The occupation of 6π in GaS⁻ from density matrices under an energy cap

GaS⁻ has a bond of 2.15 Å, with z pointing from Ga to S. Ĥ is the Coulomb Hamiltonian of 10 electrons (38 more are frozen) in 8 orbitals: 10σ² 11σ² 5π⁴ 12σ² of Hartree–Fock (RHF) in aug-cc-pVDZ, and the 3 virtual combinations closest to the STO-3G space. Its rounded integrals define a finite-basis problem, not the continuum one. Energies are in mEh, with totals counted from E(RHF) = −2320.834 Eh. The Fock levels are 10σ −654 (83% on S), 11σ −273 (55% on Ga), 5π −134 (86% on S), 12σ −106 (67% on Ga), 6π 347 (86% on Ga) and 13σ 580 (63% on Ga). Percentages are uncertified weights of orbitals on atoms and, below, of vectors in excitations i → a of the RHF determinant (only the largest are listed).

ψ is the lowest of 328 ¹A₁ states (in C₂v), and A is the occupation of 6π, the number of electrons in that shell. Operators are projected on these states. Enclose ⟨A⟩ in ψ by semidefinite programs over the 352 elements of the one- and two-electron density matrices, given the electron number N, the spin S and an upper bound U on the energy. Bounds are rounded outwards. Widths are taken from the printed bounds; other table entries, intermediate steps and diagnostics use unrounded values.

The one-electron matrix of A has the rounded eigenvalues 0 (×6), 1 (×2). Filling the unrounded ones from either end with 5 pairs gives A₋ = 0 ≤ A ≤ A₊ = 4. Every state has ⟨O†O⟩ ≥ 0 for O ~ aa (D), a†a† (Q) and a†a (G), and ⟨O†O + OO†⟩ ≥ 0 for aaa (T1) and a†aa (T2). For O ~ a†a that keep its spin and spatial symmetry, the eigenstate ψ also obeys 8 Brillouin equations ⟨[Ĥ, O]⟩ = 0 (B) and, being the lowest, stability, ⟨[O†, [Ĥ, O]]⟩ ≥ 0 (St). So ⟨A⟩ lies between the extremes of A over all density matrices that pass these tests and have ⟨Ĥ⟩ ≤ U; no gap is needed. With U = −42.78, from full CI, verified dual solutions give these intervals, whose widths are in units of 0.0805, the distance from RHF's 0 to the uncertified true 0.0805:
conditions | largest block | seconds | energy ≥ | ⟨A⟩ | width
D and occupations ≤ 2 | 16 | 0.36 | −3015 | [A₋, A₊] | 50
DQ | 16 | 0.73 | −202 | [0.00, 1.97] | 24
DQG | 24 | 1.4 | −47.2 | [0.04, 0.19] | 1.9
DQG + B | 24 | 1.3 | −47.2 | [0.04, 0.18] | 1.7
DQG + T1 + T2 | 160 | 33 | −42.94 | [0.069, 0.094] | 0.31
DQG + T1 + T2 + B | 160 | 32 | −42.94 | [0.070, 0.094] | 0.30

B removes 6.7% of the DQG width. It cannot raise the energy bound, since the relaxed set is closed under orbital rotations. T1 and T2 take the distance from that bound to U from 4.42 to 0.16, for which a square-root law predicts a width of 0.15×√(0.16/4.42) ≈ 0.029; it is 0.025. Keeping occupations between 0 and 2, DQG + B gives [0.03, 0.21] without D, [0.01, 0.40] without Q and [0.00, 1.96] without G.

On states of this N and S, with the squares O†O sorted by O's spin, the DQG certificates read, with rounded multipliers, A − 0.04 ⪰ 0.00506(U − Ĥ) + squares, whose mean in ψ includes 36% from singlet Q, 27% from singlet G and 25% from triplet Q; and 0.19 − A ⪰ 0.0113(U − Ĥ) + squares, whose mean in ψ includes 43% from singlet G, 29% from singlet Q and 16% from triplet G. DQG's extreme one-electron density matrices (uncertified) differ most in:
element | of A | at the minimum | in ψ | at the maximum
6π (one orbital) | 1 | 0.021 | 0.040 | 0.091
5π–6π | 0 | 0.031 | 0.055 | 0.088
12σ–13σ | 0 | 0.016 | 0.034 | 0.060
5π (one orbital) | 0 | 1.987 | 1.977 | 1.946
The minimum has |⟨[Ĥ, O]⟩| = 12 for the rotation of 5π into 6π, and a violated doublet T2 condition, led by a†(5π) a(5π) a(6π). The maximum has |⟨[Ĥ, O]⟩| = 16 for the rotation of 5π into 6π, and a violated doublet T2 condition, led by a†(5π) a(5π) a(6π).

Looser caps give these intervals, beside the extremes over genuine states under the same cap:
cap U | all ¹A₁ states (uncertified) | DQG | DQG + B | DQG + B + St
none | – | [A₋, A₊] | [A₋, A₊] | [A₋, A₊]
0 (RHF) | [0.00, 0.41] | [A₋, 0.49] | [A₋, 0.49] | [A₋, 0.49]
−39.8 (CISD) | [0.04, 0.14] | [0.02, 0.22] | [0.02, 0.21] | [0.02, 0.21]
−42.78 (full CI) | [0.0787, 0.0822] | [0.04, 0.19] | [0.04, 0.18] | [0.04, 0.18]